Bounds from concavity in the periodic Anderson model on the two-leg ladder at n = 4/3

Spin-½ electrons move on an infinite one-dimensional lattice with sites A and B in each cell. Each site i also has a second orbital, labelled i′. Each cell's bonds, with the far end's cell offset in brackets, are of two types:
  α (legs): A–A(1), B–B(1), with t = 1
  β (rungs): A–B, with t = 2
Each site has three bonds.

  H = −Σ_bonds t T_ij + Σ_sites [U₂ d_i′ + ε′ n_i′ − v T_ii′],

with T_ij = Σ_σ (c†_iσ c_jσ + h.c.), n_i = n_i↑ + n_i↓ and d_i = n_i↑ n_i↓. Here U₂ = 2, ε′ = −0.5 and v = 1. There are n = 4/3 electrons per site, or 8/3 per cell, and e is the ground-state energy per site. Let x = 2 be the hopping on the β bonds. What do energy bounds at other values of x prove about w = ⟨∂H/∂x⟩ per site, in any ground state at x = 2?

Bounds on e and w are rounded outwards (lower ones down, upper ones up). Gaps come from the printed numbers.

Here w = −0.5⟨T_ij on β bonds⟩, averaged over equivalent terms. The ground state at x = 2 is a trial state at any other x, so e(x) ≤ e(2) + (x − 2)w. A lower bound at a larger x therefore limits w from below, and one at a smaller x from above.

Lower bounds come from Anderson's argument. In a symmetry-averaged state equivalent terms have equal means, so one cell of H − μ Σ (n_i + n_i′) has the same mean as any cluster operator h with the same total coefficient for each type of term. That mean is at least the lowest level of h over all particle numbers, or the sum of these if several clusters share h. All sites are equivalent. The coefficients are optimized on the sites A0 B0 (I) and A0 A1 (II), and then on A0 B0 A1 B1, in 2 s a point. Sites are named by position, so B1 is site B of cell 1. Upper bounds are from matrix-product states of bond dimension up to 56. The gap between the two is given relative to the energy that the upper bound gains over uncorrelated sites, filled at random so as to minimize just the on-site terms.

At x = 2, with sites numbered from 1 as listed, the coefficients on two sites, at μ = −0.67, round to
  h on I = −(T_11′ + T_22′)/2 − 2 T_12 + 2(d_1′ + d_2′)/2 + 0.17(n_1′ + n_2′)/2 + 0.67(n_1 + n_2)/2.
  h on II = −(T_11′ + T_22′)/2 − 2 T_12 + 2(d_1′ + d_2′)/2 + 0.17(n_1′ + n_2′)/2 + 0.67(n_1 + n_2)/2.
With 0, 1, 2, … electrons the lowest levels are about 0.00, −1.80, −3.594, −3.594, −3.41, −2.48, −1.34, 1.17, 3.68 on I; 0.00, −1.80, −3.594, −3.594, −3.41, −2.48, −1.34, 1.17, 3.68 on II. The proved minima give e ≥ [−3.5939 − 3.5939 − 0.67 × 8/3]/2 ≥ −4.488.

At x = 4, the coefficients on two sites, at μ = −0.63, round to
  h on I = −1.33(T_11′ + T_22′)/2 − 4 T_12 + 2.66(d_1′ + d_2′)/2 + 0.17(n_1′ + n_2′)/2 + 0.84(n_1 + n_2)/2.
  h on II = −0.67(T_11′ + T_22′)/2 − 2 T_12 + 1.34(d_1′ + d_2′)/2 + 0.09(n_1′ + n_2′)/2 + 0.42(n_1 + n_2)/2.
The levels are about 0.00, −3.70, −7.393, −7.393, −7.21, −5.92, −4.44, 0.12, 4.68 on I; 0.00, −1.85, −3.698, −3.696, −3.60, −2.95, −2.20, 0.08, 2.36 on II. The proved minima give e ≥ [−7.3935 − 3.6983 − 0.63 × 8/3]/2 ≥ −6.386.

The table's other lower bounds, including all those on 4 sites, come from separate certificates that are not shown. Unless stated otherwise, what follows uses the better lower bound in each row.
x | lower bound, 2 sites | lower bound, 4 sites | upper bound | uncorrelated sites | gap
0 | −2.737 | −2.737 | – | – | –
0.5 | −3.148 | −2.765 | – | – | –
1 | −3.581 | −2.835 | −2.411 | −1.553 | 49%
1.5 | −4.029 | −2.952 | – | – | –
2 | −4.488 | −3.123 | −2.942 | −1.553 | 13%
3 | −5.427 | −3.776 | – | – | –
4 | −6.386 | −4.588 | −4.540 | −1.553 | 1.6%
6 | −8.332 | −6.420 | – | – | –
8 | −10.300 | −8.348 | – | – | –

The chords from x = 2 are:
  to 0: w ≤ (−2.942 + 2.737)/2 ≤ −0.102
  to 0.5: w ≤ (−2.942 + 2.765)/1.5 ≤ −0.118
  to 1: w ≤ (−2.942 + 2.835) ≤ −0.107
  to 1.5: w ≤ (−2.942 + 2.952)/0.5 ≤ 0.020
  to 3: w ≥ (−3.776 + 2.942) ≥ −0.834
  to 4: w ≥ (−4.588 + 2.942)/2 ≥ −0.823
  to 6: w ≥ (−6.420 + 2.942)/4 ≥ −0.870
  to 8: w ≥ (−8.348 + 2.942)/6 ≥ −0.901
So −0.823 ≤ w ≤ −0.118, from x = 4 and 0.5. The trial state has −0.652 (uncertified). With two sites the range is −1.227 to −0.102. The short chord to 3 is not the best, and over so small a step the gap 0.181 amounts to 0.18 in w.

At x = 1 the best chords go to 3 and 0: w ≥ (−3.776 + 2.411)/2 ≥ −0.683 and w ≤ (−2.411 + 2.737) ≤ 0.326, against −0.360 in the trial state.
At x = 4 the best chords go to 6 and 3: w ≥ (−6.420 + 4.540)/2 ≥ −0.940 and w ≤ (−4.540 + 3.776) ≤ −0.764, against −0.894 in the trial state.
Thus w falls by at least 0.081 from x = 1 to 4. Concavity also fills in the table: e(2.5) is at least the average of −3.123 and −3.776, so at least −3.450, and at most −2.942 + 0.5 × (−0.118) ≤ −3.001.